A sum of squares for a multi-spin Ising model in a transverse field on a graph of six sites and eleven bonds

Each site has a spin ½ with Pauli matrices X, Y, Z, and a string is a product of these. Enclose the lowest eigenvalue E₀ of
  (a) H = 2Z₁Z₂Z₃Z₆ − Z₁Z₂Z₄ + 2Z₁Z₂Z₅Z₆ − Z₁Z₃Z₄ − Z₁Z₃Z₅ − Z₁Z₄Z₅ + 2Z₂Z₃Z₄Z₆ + 2Z₂Z₄Z₅Z₆ − Z₃Z₄Z₅ − Z₃Z₅Z₆ − X₁ − X₂ − X₃ − X₄ − X₅ − X₆
  (b) H = −4Z₁Z₂Z₃Z₆ − Z₁Z₂Z₄ − 4Z₁Z₂Z₅Z₆ − 2Z₁Z₃Z₄ − 2Z₁Z₃Z₅ − 2Z₁Z₄Z₅ − 4Z₂Z₃Z₄Z₆ − 4Z₂Z₄Z₅Z₆ − 2Z₃Z₄Z₅ − Z₃Z₅Z₆ − X₁ − X₂ − X₃ − X₄ − X₅ − X₆

Bounds are rounded outwards (lower ones down, upper ones up). Unless stated otherwise, percentages come from the rounded numbers as printed.

(a) Giving each term its own lowest eigenvalue, E₀ ≥ −20. The aim is to write the energy as a constant plus squares A†A, whose means cannot be negative. H is unchanged by the site permutations (1 3 4 5)(2 6) and (1 4). Average the ground state over the group that these generate, and write ≃ between operators that then have equal means. Then H ≃ 8Z₁Z₂Z₃Z₆ − 2Z₁Z₂Z₄ − 4Z₁Z₃Z₄ − 4X₁ − 2X₂. In A†A, two strings with real coefficients leave a cross term only if they commute, and a relative factor i reverses that. Take
  A₁ = 4 − Z₁Z₂Z₄ − 2Z₁Z₃Z₄ − 2Z₁Z₃Z₅ − 2X₁ + iZ₁Z₂Z₃Y₆ − iZ₂Z₃Z₄Y₆ + Z₁Z₂Z₅
    A₁†A₁ = 32 − 8Z₁Z₂Z₄ − 16Z₁Z₃Z₄ − 16Z₁Z₃Z₅ − 16X₁ + 8Z₁Z₂Z₅ + 6Z₄Z₅ − 4Y₁Z₂Z₃Y₆ − 2Z₁Z₄ ≃ 32 − 8Z₁Z₂Z₄ − 32Z₁Z₃Z₄ − 16X₁ + 8Z₁Z₂Z₃ + 6Z₁Z₃ − 4Z₁Y₂Y₃Z₆ − 2Z₁Z₄
  A₂ = 8 + 6Z₁Z₂Z₅Z₆ + 2Z₂Z₄Z₅Z₆ − Z₃Z₅Z₆ − 2X₅ − 3iZ₁Y₂Z₅Z₆ + iY₂Z₄Z₅Z₆
    A₂†A₂ = 119 + 96Z₁Z₂Z₅Z₆ + 32Z₂Z₄Z₅Z₆ − 16Z₃Z₅Z₆ − 32X₅ + 18Z₁Z₄ − 12Z₁Z₂Z₃ − 32X₂ − 4Z₂Z₃Z₄ + 12Z₁Y₂Y₅Z₆ − 4Y₂Z₄Y₅Z₆ ≃ 119 + 128Z₁Z₂Z₃Z₆ − 16Z₁Z₂Z₄ − 32X₁ + 18Z₁Z₄ − 16Z₁Z₂Z₃ − 32X₂ + 8Z₁Y₂Y₃Z₆
Let W = 2A₁†A₁ + A₂†A₂, and compare it with the energy term by term:
operator | coefficient in W | in 16H
Z₁Z₂Z₃Z₆ | 128 | 128
Z₁Z₂Z₄ | 2·(−8) − 16 = −32 | −32
Z₁Z₃Z₄ | 2·(−32) = −64 | −64
X₁ | 2·(−16) − 32 = −64 | −64
X₂ | −32 | −32
Z₁Z₂Z₃ | 2·8 − 16 = 0 | 0
Z₁Z₃ | 2·6 = 12 | 0
Z₁Y₂Y₃Z₆ | 2·(−4) + 8 = 0 | 0
Z₁Z₄ | 2·(−2) + 18 = 14 | 0
1 | 2·32 + 119 = 183 | 0
So 16H ≃ W − 183 − 12Z₁Z₃ − 14Z₁Z₄. As ⟨W⟩ ≥ 0 and no string's mean exceeds 1 in size, E₀ ≥ (−183 − 12 − 14)/16 = −209/16 = −13.0625.

For an upper bound, take these blocks side by side (unnormalized, with Z = 1 on ↑):
  |↑↑↑⟩ on sites 1, 3 and 5, with ⟨X₁⟩ = ⟨X₃⟩ = ⟨X₅⟩ = 0, ⟨Z₁⟩ = ⟨Z₃⟩ = ⟨Z₅⟩ = ⟨Z₁Z₃⟩ = ⟨Z₁Z₅⟩ = ⟨Z₃Z₅⟩ = ⟨Z₁Z₃Z₅⟩ = 1
  |↑↑↑⟩ + 7|↑↑↓⟩ + 7|↓↑↑⟩ + |↓↑↓⟩ + |↓↓↑⟩ on sites 2, 4 and 6, with ⟨X₂⟩ = ⟨X₆⟩ = 28/101, ⟨X₄⟩ = 14/101, ⟨Z₄⟩ = 99/101, ⟨Z₆⟩ = ⟨Z₂Z₄⟩ = 1/101, ⟨Z₂Z₆⟩ = −97/101, ⟨Z₂Z₄Z₆⟩ = −95/101
A term's mean is the product of its parts' means in the blocks. This gives ⟨H⟩ = 2·(−97/101) − 1/101 + 2·(−97/101) − 99/101 − 1 − 99/101 + 2·(−95/101) + 2·(−95/101) − 99/101 − 1/101 − 28/101 − 14/101 − 28/101 = −1238/101 ≤ −12.2574.

Hence −13.0625 ≤ E₀ ≤ −12.2574, a gap of 6.6% of the trial energy's depth below the spectrum's mean (at 0). Numerically (uncertified) E₀ ≈ −12.5583, so the lower bound has 63% of the slack. Of the unrounded lower bound's slack in the ground state, in shares rounded to add up, the squares in turn hold 60%, 31%, and the leftover terms 9%.

(b) Term by term, E₀ ≥ −32. Average as before. Then H ≃ −16Z₁Z₂Z₃Z₆ − 2Z₁Z₂Z₄ − 8Z₁Z₃Z₄ − 4X₁ − 2X₂. Take
  A₁ = 12 − 8Z₁Z₂Z₅Z₆ − 2Z₁Z₃Z₄ − 2Z₁Z₃Z₅ − 2X₁ + iZ₂Z₃Z₄Y₆
    A₁†A₁ = 221 − 192Z₁Z₂Z₅Z₆ − 48Z₁Z₃Z₄ − 48Z₁Z₃Z₅ − 48X₁ + 32Z₂Z₃Z₄Z₅Z₆ + 32Z₂Z₃Z₆ − 16Z₁Z₃Z₄Z₅X₆ + 8Z₄Z₅ ≃ 221 − 192Z₁Z₂Z₃Z₆ − 96Z₁Z₃Z₄ − 48X₁ + 32Z₁Z₂Z₃Z₄Z₆ + 32Z₁Z₂Z₆ − 16Z₁X₂Z₃Z₄Z₅ + 8Z₁Z₃
  A₂ = 8Z₁Z₂Z₃Z₆ − 4Z₁Z₃Z₄ − 4Z₅ − 3iZ₁Z₂Z₃Y₆ + 2iZ₂Z₄Z₅Y₆
    A₂†A₂ = 109 − 64Z₂Z₄Z₆ − 64Z₁Z₂Z₃Z₅Z₆ − 48X₆ + 32Z₁Z₃Z₄Z₅X₆ + 20Z₁Z₃Z₄Z₅ ≃ 109 − 64Z₁Z₂Z₆ − 64Z₁Z₂Z₃Z₄Z₆ − 48X₂ + 32Z₁X₂Z₃Z₄Z₅ + 20Z₁Z₃Z₄Z₅
Let W = 2A₁†A₁ + A₂†A₂:
operator | in W | in 24H
Z₁Z₂Z₃Z₆ | 2·(−192) = −384 | −384
Z₁Z₂Z₄ | 0 | −48
Z₁Z₃Z₄ | 2·(−96) = −192 | −192
X₁ | 2·(−48) = −96 | −96
X₂ | −48 | −48
Z₁Z₂Z₃Z₄Z₆ | 2·32 − 64 = 0 | 0
Z₁Z₂Z₆ | 2·32 − 64 = 0 | 0
Z₁X₂Z₃Z₄Z₅ | 2·(−16) + 32 = 0 | 0
Z₁Z₃ | 2·8 = 16 | 0
Z₁Z₃Z₄Z₅ | 20 | 0
1 | 2·221 + 109 = 551 | 0
So 24H ≃ W − 551 − 48Z₁Z₂Z₄ − 16Z₁Z₃ − 20Z₁Z₃Z₄Z₅. Thus E₀ ≥ (−551 − 48 − 16 − 20)/24 = −635/24 ≥ −26.4584.

For an upper bound, take the state with Z₁Z₂Z₄ = Z₁Z₃Z₅ = Z₁Z₄Z₅ = Z₁Z₂Z₃Z₆ = Z₂Z₃Z₄Z₆ = Z₂Z₄Z₅Z₆ = 1. Only products of the fixed strings have nonzero means, so ⟨Z₁Z₂Z₅Z₆⟩ = ⟨Z₁Z₃Z₄⟩ = ⟨Z₃Z₄Z₅⟩ = ⟨Z₃Z₅Z₆⟩ = 1, ⟨X₁⟩ = ⟨X₂⟩ = ⟨X₃⟩ = ⟨X₄⟩ = ⟨X₅⟩ = ⟨X₆⟩ = 0. This gives ⟨H⟩ = −4 − 1 − 4 − 2 − 2 − 2 − 4 − 4 − 2 − 1 = −26.

Hence −26.4584 ≤ E₀ ≤ −26, a gap of 1.8% of the trial energy's depth below the spectrum's mean (at 0). Numerically E₀ ≈ −26.1938, so the lower bound has 58% of the slack. The squares hold 78%, 13%, and the leftover terms 9%.